Moment bounds for ions of spin 1 and 3/2 joined by a ligand at 105°

The cluster has seven orbitals and nine electrons, with model parameters in eV:
- ion A: orbitals d₁ and d₂ at ε = −5; U = 6, J = 1
- ligand L: orbitals x and y at ε = −8; U = 4, J = 0.8
- ion B: orbitals d₁, d₂ and d₃ at ε = −9; U = 6, J = 1
Each atom has Σ εᵢnᵢ + U Σ nᵢ↑nᵢ↓, plus Kanamori's (U − 5J/2)nᵢnⱼ − 2J Sᵢ·Sⱼ + J(c†ᵢ↑c†ᵢ↓cⱼ↓cⱼ↑ + h.c.) for each pair of its orbitals. The hopping −t Σσ (c†ᵢσ cⱼσ + h.c.) has t = 0.48 for A(d₁)–L(x); t = −0.48 for B(d₁)–L(x); t = 0.37 for A(d₁)–L(y) and B(d₁)–L(y); t = 0.1 for A(d₁)–B(d₁).

E(S) is this finite model's lowest energy with total spin S, measured from −41 eV, the rounded minimum without hopping. Do high-degree operators on single atoms or bilinears between atoms give the better lower bound?

Bounds are rounded outwards (lower ones down, upper ones up). Gaps and percentages come from the printed numbers, and those marked ≤ are rounded up.

Writing n(s) for n electrons with spin s, the interacting atoms have these lowest energies at and near their fillings:
- A: 1(1/2) at −5; 2(0) at −5; 2(1) at −7; 3(1/2) at −2
- L: 2(0) at −12.8; 2(1) at −14.4; 3(1/2) at −16; 4(0) at −16
- B: 2(0) at −13; 2(1) at −15; 3(1/2) at −15; 3(3/2) at −18; 4(0) at −11; 4(1) at −13

Without hopping, a lowest state has 2(1) on A, 4(0) on L and 3(3/2) on B, at −7 − 16 − 18. With it, numerical eigenvectors give E(1/2) ≤ −0.14967, E(3/2) ≤ −0.14748 and E(5/2) ≤ −0.14380. For certified lower bounds we minimize ⟨H⟩ over symmetric moments that make ⟨X†Y⟩ positive semidefinite for X and Y in one list for the whole cluster, in a state annihilated by Σnᵢ − 9, by the total Sᶻ − S and S⁺, and by operators that lead to an impossible sector. The list always has 1, c, c† and the bilinears within each atom.

One route adds the bilinears between atoms, which gives the D, Q and G conditions. The other makes each interacting atom's density matrix positive, and adds the spin-½ parts of its cubic operators c†cc and quintic ones c†c†ccc, with adjoints, in which just one orbital, a hopping one, appears an odd number of times. For example, with A's orbitals numbered in order, the commutator of c₁↑ with that atom's energy is −5c₁↑ + 6n₁↓c₁↑ + 3n₂↑c₁↑ + 4n₂↓c₁↑ − S⁻₂c₁↓ + c†₁↓c₂↓c₂↑. Spin dressing adds Sᶻc↑ + S⁻c↓, with an ion's spin and another atom's hopping electron.

constraints | moments for each S | seconds | E(1/2) ≥ | E(3/2) ≥ | E(5/2) ≥ | gap/|E(1/2)|
atomic density matrices | 211, 211, 211 | 0.6 | −0.345 | −0.2463 | −0.14407 | 131%
those + cubic | 451, 451, 451 | 1.7 | −0.1529 | −0.1513 | −0.14381 | 2.2%
those + cubic + quintic | 1335, 1335, 1335 | 20 | −0.1527 | −0.1509 | −0.14381 | 2.0%
DQG | 359, 359, 359 | 0.8 | −0.15045 | −0.14749 | −0.14381 | 0.52%
DQG + atomic density matrices | 409, 409, 409 | 2.0 | −0.15043 | −0.14749 | −0.14381 | 0.51%
both routes | 1453, 1453, 1453 | 28 | −0.15002 | −0.14749 | −0.14381 | 0.23%
both + spin dressing | 1807, 1807, 1807 | 61 | −0.14972 | −0.14749 | −0.14381 | 0.033%

For the doublet, which hopping takes down to −0.150 eV, the atomic route leaves 3.9 times the gap that DQG does. The trial states put the quartet 2.19 meV above the doublet, and the table proves at least 2.18 meV. These are some uncertified optimal moments for S = 1/2, each rounded on its own, where a hop is Σσ (c†c + h.c.).

mean of | first row | with cubic | DQG | last row | trial state, symmetrized
electrons in A(d₁) | 1.000 | 1.014 | 1.014 | 1.014 | 1.014
electrons in A(d₂) | 1.000 | 1.000 | 1.000 | 1.000 | 1.000
electrons in L(x) | 1.965 | 1.981 | 1.981 | 1.982 | 1.982
electrons in L(y) | 1.999 | 1.990 | 1.990 | 1.990 | 1.990
electrons in B(d₁) | 1.009 | 1.016 | 1.014 | 1.014 | 1.014
electrons in B(d₂) | 1.013 | 1.000 | 1.000 | 1.000 | 1.000
spin squared on A | 1.997 | 1.981 | 1.981 | 1.982 | 1.982
spin squared on B | 3.680 | 3.721 | 3.724 | 3.724 | 3.724
hop A(d₁)–L(x) | 0.362 | 0.200 | 0.197 | 0.195 | 0.195
hop A(d₁)–L(y) | 0.019 | 0.140 | 0.134 | 0.136 | 0.136
hop A(d₁)–B(d₁) | 1.750 | 0.114 | 0.099 | 0.088 | 0.087
hop L(x)–B(d₁) | −0.359 | −0.199 | −0.197 | −0.195 | −0.195
spin product of A and B | −2.451 | −2.468 | −2.469 | −2.470 | −2.470

Scaling every hopping changes the comparison as follows, leaving out S = 5/2 (within 1 meV throughout).

S | factor | E(S) ≤ | with cubic | gap | DQG | gap
1/2 | 0.25 | −0.009420 | −0.009481 | 0.65% | −0.009456 | 0.38%
1/2 | 0.5 | −0.03766 | −0.03807 | 1.1% | −0.03783 | 0.45%
1/2 | 2 | −0.5793 | −0.6043 | 4.3% | −0.5833 | 0.69%
1/2 | 4 | −2.0749 | −2.279 | 9.8% | −2.0934 | 0.89%
3/2 | 0.25 | −0.009323 | −0.00945 | 1.4% | −0.009324 | ≤0.02%
3/2 | 0.5 | −0.037223 | −0.03783 | 1.6% | −0.037225 | ≤0.01%
3/2 | 2 | −0.56782 | −0.5957 | 4.9% | −0.56788 | ≤0.02%
3/2 | 4 | −2.02004 | −2.202 | 9.0% | −2.02071 | 0.033%